Weighted Anderson clusters for a spin-½ Heisenberg strip with five sites, two triangles and one pentagon per cell

Each cell n ∈ ℤ has spins aₙ, bₙ, cₙ, dₙ and fₙ of length ½ (ħ = 1), and

H = Σₙ [1.5 (aₙ·bₙ + bₙ·cₙ + dₙ·bₙ₊₁ + fₙ·aₙ₊₁) + aₙ·cₙ + aₙ·dₙ + bₙ·dₙ + bₙ·fₙ].

Bound the ground-state energy per cell, e, by sharing each coupling among its copies in a finite cluster, equally and then optimally.

Gaps come from the printed, rounded bounds.

If the translates of K add up to H, then e is at least K's lowest level. All bounds are verified and rounded outwards. On the consecutive sites a₁, b₁, c₁, d₁, f₁, a₂, b₂ (written a₁…b₂), equal shares give

K = (3/4) (a₁·b₁ + a₂·b₂) + a₁·c₁ + a₁·d₁ + (3/2) (b₁·c₁ + d₁·b₂ + f₁·a₂) + b₁·d₁ + b₁·f₁.

The sectors of K begin at −3.764 for total spin ½ (14 multiplets), −2.308 for 3/2 (14), −0.427 for 5/2 (6) and 2.5 for 7/2 (1). So e ≥ −3.764.

The lowest multiplet has ⟨a₁·b₁⟩ = 0.18 and ⟨a₂·b₂⟩ = −0.08. To first order, moving part of a positive coupling to a copy with a higher mean raises the level. Optimizing and rounding gives

K = 1.25 a₁·b₁ + 0.25 a₂·b₂ + a₁·c₁ + a₁·d₁ + 1.5 b₁·c₁ + b₁·d₁ + b₁·f₁ + 1.5 d₁·b₂ + 1.5 f₁·a₂.

The sectors of K begin at −3.677 for total spin ½, −2.352 for 3/2, −0.596 for 5/2 and 2.5 for 7/2. So e ≥ −3.677.

Matrix-product states of bond dimension χ give e ≤ −2.699 (χ = 2), −2.976 (χ = 4), −3.006 (χ = 8) and −3.013 (χ = 16 to 48). For 12 of the 31 clusters tried, picked by their results, the table has the lower bound with equal shares, that level's total spin, and the bound with optimized shares. A gap is the distance to −3.013 as a fraction of |e| ≈ 3.013.

cluster | spins | states | equal shares | total spin | gap | optimized | gap | time
d₁…f₂ | 7 | 128 | −3.214 | 3/2 | 6.7% | −3.214 | 6.7% | 0.02 s
a₁…c₂ | 8 | 256 | −3.535 | 0 | 17% | −3.434 | 14% | 0.05 s
b₁…d₂ | 8 | 256 | −3.477 | 1 | 15% | −3.364 | 12% | 0.05 s
c₁…f₂ | 8 | 256 | −3.214 | degenerate | 6.7% | −3.214 | 6.7% | 0.01 s
d₁…a₃ | 8 | 256 | −3.234 | 1 | 7.3% | −3.180 | 5.5% | 0.04 s
f₁…b₃ | 8 | 256 | −3.694 | 0 | 23% | −3.647 | 21% | 0.05 s
d₁…b₃ | 9 | 512 | −3.355 | ½ | 11% | −3.152 | 4.6% | 0.06 s
d₁…c₃ | 10 | 1024 | −3.192 | 1 | 5.9% | −3.129 | 3.8% | 0.1 s
d₁…d₃ | 11 | 2048 | −3.157 | 3/2 | 4.8% | −3.081 | 2.3% | 0.3 s
d₁…f₃ | 12 | 4096 | −3.129 | 2 | 3.8% | −3.077 | 2.1% | 0.5 s
d₁…a₄ | 13 | 8192 | −3.135 | 3/2 | 4.0% | −3.074 | 2.0% | 0.7 s
d₁…b₄ | 14 | 16384 | −3.243 | 1 | 7.6% | −3.065 | 1.7% | 2 s

So −3.065 ≤ e ≤ −3.013. The lower bound comes from the row d₁…b₄, by a separate certificate that is not printed. The cluster f₁…b₃, which cuts b₁·f₁, d₁·b₂ on the left and a₃·c₃, a₃·d₃, b₃·c₃, b₃·d₃, b₃·f₃ on the right, leaves an optimized gap of 0.634, which is 3.8 times the 0.167 of d₁…a₃, which cuts a₁·d₁, b₁·d₁, b₁·f₁ on the left and a₃·b₃, a₃·c₃, a₃·d₃, d₂·b₃ on the right. On d₁…d₃ optimizing gains 0.076. With the rest kept equal, reweighting aₙ·bₙ, bₙ·cₙ, dₙ·bₙ₊₁ and fₙ·aₙ₊₁ alone recovers 56% of the unrounded gain; aₙ·cₙ, aₙ·dₙ and bₙ·dₙ alone, 45% (separate gains need not add up).

On d₁…b₄, the rounded shares below, listed from left to right, prove e ≥ −3.066. This cluster's −3.065 in the table above uses the shares before rounding. At the optimum, some state of the lowest level gives all copies of a term one mean. The means are uncertified.

term | copies' means at equal shares | new shares | common mean at the optimum | trial state
aₙ·bₙ | 0.11, 0.11, −0.19 | 0.59, 0.85, 0.06 | 0.044 | 0.040
aₙ·cₙ | −0.26, −0.20 | 0.35, 0.65 | −0.192 | −0.177
aₙ·dₙ | −0.34, −0.29 | 0.42, 0.58 | −0.265 | −0.225
bₙ·cₙ | −0.47, −0.59 | 0.84, 0.66 | −0.433 | −0.450
bₙ·dₙ | −0.27, −0.17 | 0.64, 0.36 | −0.216 | −0.207
bₙ·fₙ | −0.24, −0.10 | 0.73, 0.27 | −0.209 | −0.186
dₙ·bₙ₊₁ | −0.38, −0.29, −0.58 | 0.73, 0.7, 0.07 | −0.451 | −0.436
fₙ·aₙ₊₁ | −0.55, −0.57, −0.68 | 0.29, 1.14, 0.07 | −0.615 | −0.633

Periodic rings have the uncertified energies per cell −3.0972 for 2 cells (below [−3.065, −3.013]) and −3.0227 for 3 (inside).

With coupling J on aₙ·bₙ, bₙ·cₙ, dₙ·bₙ₊₁ and fₙ·aₙ₊₁, the cluster a₁…b₂ has these rounded best shares. The upper bounds use χ ≤ 16.

J | equal-share bound | shares of aₙ·bₙ | e ≥ | e ≤
0.375 | −2.185 | 0.1875, 0.1875 | −2.185 | −2.008
0.75 | −2.584 | 0.75, 0 | −2.559 | −2.194
2.25 | −5.304 | 1.5, 0.75 | −5.286 | −4.243
3 | −6.974 | 1.6, 1.4 | −6.972 | −5.572